Replacing an exponential by a rational function for a Yukawa well in three dimensions

(a) A particle in three dimensions has H = −∇² + V with V = −1/r − 60e^(−r)/r (ħ²/2m = 1). E₀ is its lowest energy with angular momentum ℓ = 1. Enclose E₀ using only rational arithmetic for the lower bound.
(b) As in (a), with V = −2/r − 60e^(−r)/r.
(c) As in (a), with V = −4/r − 60e^(−r)/r.

Bounds are rounded outwards (lower ones down, upper ones up). Gaps and percentages come from the rounded numbers as printed.

(a) Writing ψ = rYf(r), with Y a spherical harmonic, makes f a radial function in 5 dimensions, with ∇²f = f″ + 4f′/r and weight r⁴.

For real W(r), integrating ‖f′ + Wf‖² by parts gives H = A†A + U, with A = d/dr + W and U = V + div W − W², where div W = W′ + 4W/r (it is enough to treat f that vanish near r = 0). As A†A ≥ 0, E₀ ≥ inf U, and a number lies under U if the difference can be written with no negative term. Cutting the series of e^r makes the well deeper, so V may be replaced by a rational function under it.

With V ≥ −1/r − 60/(r + r²) and W = (39r + 46)/(3(r + 1)),
  div W − W² = −(1521r³ + 3120r² + 1117r − 552)/(9r(r + 1)²)
  r(r + 1)²(U + 545/3) = 38r³/3 + 47r²/3 − 40r/9 + 1/3 = (400/27)(r − 3/20)² + 38r³/3 + 23r²/27 ≥ 0
so E₀ ≥ −545/3 > −181.667.

With V ≥ −1/r − 60/(r + r² + r³/2) and W = 2(20r + 23)/(3(r + 1)),
  div W − W² = −2(800r³ + 1600r² + 551r − 276)/(9r(r + 1)²)
  r(r + 1)²(r² + 2r + 2)(U + 713/4) = 17r⁵/36 + 8r⁴/9 + 1967r³/36 + 287r²/6 − 211r/18 + 2/3 = (17/36)r³(r + 16/17)² + (r − 1/10)²(3687r/68 + 55771/1020) + 4(r − 1/6)² + 269r/61200 + 2687/306000 ≥ 0
so E₀ ≥ −713/4 = −178.25.

Upper bound. With the true V, f = e^(−ar) has ⟨H⟩ = a² − a/2 − 30a(2a/(2a + 1))⁴, least near a = 15.1. For a = 15, E₀ ≤ 225 − 15/2 − 450(30/31)⁴ < −177.185.

So −178.250 ≤ E₀ ≤ −177.185, a gap of 0.47% of the kinetic energy (228). Numerically (uncertified) E₀ ≈ −177.1998. On the same scale the lower bounds −181.667 and −178.250 miss it by 2.0% and 0.46%, and the upper by 0.0065%.

(b) With V ≥ −2/r − 60/(r + r²) and W = (67r + 78)/(5(r + 1)),
  div W − W² = −(4489r³ + 9112r² + 3239r − 1560)/(25r(r + 1)²)
  r(r + 1)²(U + 189) = 236r³/25 + 288r²/25 − 114r/25 + 2/5 = (r − 1/6)²(236r/25 + 431/30) + (3/10)(r − 1/18)² ≥ 0
so E₀ ≥ −189.

With V ≥ −2/r − 60/(r + r² + r³/2) and W = 2(34r + 39)/(5(r + 1)),
  div W − W² = −2(2312r³ + 4624r² + 1607r − 780)/(25r(r + 1)²)
  r(r + 1)²(r² + 2r + 2)(U + 929/5) = 21r⁵/25 + 34r⁴/25 + 1357r³/25 + 1156r²/25 − 318r/25 + 4/5 = (21/25)r³(r + 17/21)² + (r − 1/8)²(28208r/525 + 22928/525) + 16(r − 1/12)² + 53r/2100 + 41/6300 ≥ 0
so E₀ ≥ −929/5 = −185.8.

Upper bound. With the true V, f = e^(−ar) has ⟨H⟩ = a² − a − 30a(2a/(2a + 1))⁴, least near a = 15.4. For a = 31/2, E₀ ≤ 961/4 − 31/2 − 465(31/32)⁴ < −184.793.

So −185.800 ≤ E₀ ≤ −184.793, a gap of 0.43% of the kinetic energy (236). Numerically (uncertified) E₀ ≈ −184.8160. On the same scale the lower bounds −189.000 and −185.800 miss it by 1.8% and 0.42%, and the upper by 0.0097%.

(c) With V ≥ −4/r − 60/(r + r²) and W = (143r + 160)/(10(r + 1)),
  div W − W² = −(20449r³ + 40040r² + 13650r − 6400)/(100r(r + 1)²)
  (r + 1)²(U + 409/2) = r²/100 + 23r/5 ≥ 0
so E₀ ≥ −409/2 = −204.5.

With V ≥ −4/r − 60/(r + r² + r³/2) and W = (113r + 129)/(8(r + 1)),
  div W − W² = −(12769r³ + 25538r² + 9025r − 4128)/(64r(r + 1)²)
  r(r + 1)²(r² + 2r + 2)(U + 1611/8) = 119r⁵/64 + 55r⁴/16 + 3553r³/64 + 1429r²/32 − 457r/32 + 1 = r(r − 1/6)²(119r²/64 + 779r/192 + 14545/256) + (219395/3456)(r − 1/8)² + 307r/27648 + 1789/221184 ≥ 0
so E₀ ≥ −1611/8 = −201.375.

Upper bound. With the true V, f = e^(−ar) has ⟨H⟩ = a² − 2a − 30a(2a/(2a + 1))⁴, least near a = 15.9. For a = 16, E₀ ≤ 256 − 32 − 480(32/33)⁴ < −200.409.

So −201.375 ≤ E₀ ≤ −200.409, a gap of 0.38% of the kinetic energy (252). Numerically (uncertified) E₀ ≈ −200.4299. On the same scale the lower bounds −204.500 and −201.375 miss it by 1.6% and 0.38%, and the upper by 0.0083%.